Ground state of a quantum graph with four independent loops and three Dirichlet ends

The wires are AB, AI, BC, BD, CE, CF, DI, EF, EH, FG, GH, GI, AO, DO, HO of length 1. On each, the Hamiltonian is −d²/dx². At an end marked O, ψ = 0. At the vertices A to I, ψ is continuous and its outgoing slopes add up to zero. Bound the lowest level λ₁.

Bounds are rounded outwards (lower ones down, upper ones up), and the tabulated energies are rounded up. Gaps come from the printed bounds.

The total length is 15, and every point has two routes to O that share no wire, so rearrangement onto an interval gives λ₁ ≥ π²/225 ≥ 0.0438.

The torsion function w solves −w″ = 1. Its vertex values, named after the vertices, obey Σ(own − neighbour's)/ℓ = Σℓ/2, summed over a vertex's wires, of lengths ℓ:

6A − 2B − 2I = 3
−2A + 6B − 2C − 2D = 3
−2B + 6C − 2E − 2F = 3
−2B + 6D − 2I = 3
−2C + 6E − 2F − 2H = 3
−2C − 2E + 6F − 2G = 3
−2F + 6G − 2H − 2I = 3
−2E − 2G + 6H = 3
−2A − 2D − 2G + 6I = 3

So (A, B, C, D, E, F, G, H, I) = (348, 471, 594, 348, 579, 609, 531, 411, 450)/82.

wire | ℓ | w, with x from the first end | maximum | ∫w | ∫w²
AB | 1 | 174/41 + 2x − x²/2 | 5.744 at B | 5.07724 | 25.97
AI | 1 | 174/41 + 143x/82 − x²/2 | 225/41 at I | 4.94919 | 24.62
BC | 1 | 471/82 + 2x − x²/2 | 297/41 at C | 6.57724 | 43.45
BD | 1 | 471/82 − x − x²/2 | 5.744 at B | 5.07724 | 25.97
CE | 1 | 297/41 + 13x/41 − x²/2 | 7.294 at x = 13/41 | 7.23577 | 52.36
CF | 1 | 297/41 + 28x/41 − x²/2 | 7.477 at x = 28/41 | 7.41870 | 55.04
DI | 1 | 174/41 + 143x/82 − x²/2 | 225/41 at I | 4.94919 | 24.62
EF | 1 | 579/82 + 71x/82 − x²/2 | 7.436 at x = 71/82 | 7.32724 | 53.70
EH | 1 | 579/82 − 127x/82 − x²/2 | 7.061 at E | 6.11992 | 37.80
FG | 1 | 609/82 − 37x/82 − x²/2 | 7.427 at F | 7.03455 | 49.56
GH | 1 | 531/82 − 79x/82 − x²/2 | 6.476 at G | 5.82724 | 34.14
GI | 1 | 531/82 − 20x/41 − x²/2 | 6.476 at G | 6.06504 | 36.87
AO | 1 | 174/41 − 307x/82 − x²/2 | 174/41 at A | 2.20528 | 6.37
DO | 1 | 174/41 − 307x/82 − x²/2 | 174/41 at D | 2.20528 | 6.37
HO | 1 | 411/82 − 185x/41 − x²/2 | 5.012 at H | 2.58943 | 8.80

For a positive function, the least value of −w″/w is a lower bound (Barta), so λ₁ ≥ 1/max w ≥ 0.1337. As a trial state, w gives λ₁ ≤ ∫w/∫w² ≈ 80.659/485.64, at most 0.1661.

Grounding one more vertex (ψ = 0 there) gives a lowest level of at most λ₂. The new torsion function peaks at 5.486 for A, 4.258 for B, 47/16 for C, 5.486 for D, 3.050 for E, 2.690 for F, 3.442 for G, 4.196 for H and 37/8 for I. With F grounded it has A = 87/38, B = 51/19, C = 75/38, D = 87/38, E = 33/19, G = 75/38, H = 33/19, I = 51/19 and peaks on AB, on AI, on BD and on DI, so Barta gives λ₂ ≥ 0.371.

The energy of w is 80.659/485.64 ≈ 0.166088, and its variance is 15/485.64 − 0.166088² ≈ 0.003302. Temple's bound is 0.166088 − 0.003302/(0.371 − 0.166088), so λ₁ ≥ 0.1499, above Barta's 0.1337. Each further step solves −v″ = w and replaces w by v. The table gives its energy and variance, and Temple's bound both with λ₂ ≥ 0.371 and with λ₂ ≥ 0.801, which an exact count of levels proves.

step | upper | variance | lower, with 0.371 | with 0.801 | smaller gap/upper | time so far
1 | 0.1661 | 0.003302 | 0.1499 | 0.1608 | 3.2% | <1 ms
2 | 0.1645656 | 3.44×10⁻⁵ | 0.164398 | 0.164511 | 0.033% | 2 ms
3 | 0.16451754 | 1.32×10⁻⁶ | 0.1645111 | 0.1645154 | 0.0013% | 4 ms
4 | 0.1645155793 | 5.45×10⁻⁸ | 0.164515315 | 0.164515493 | 5.2×10⁻⁵% | 6 ms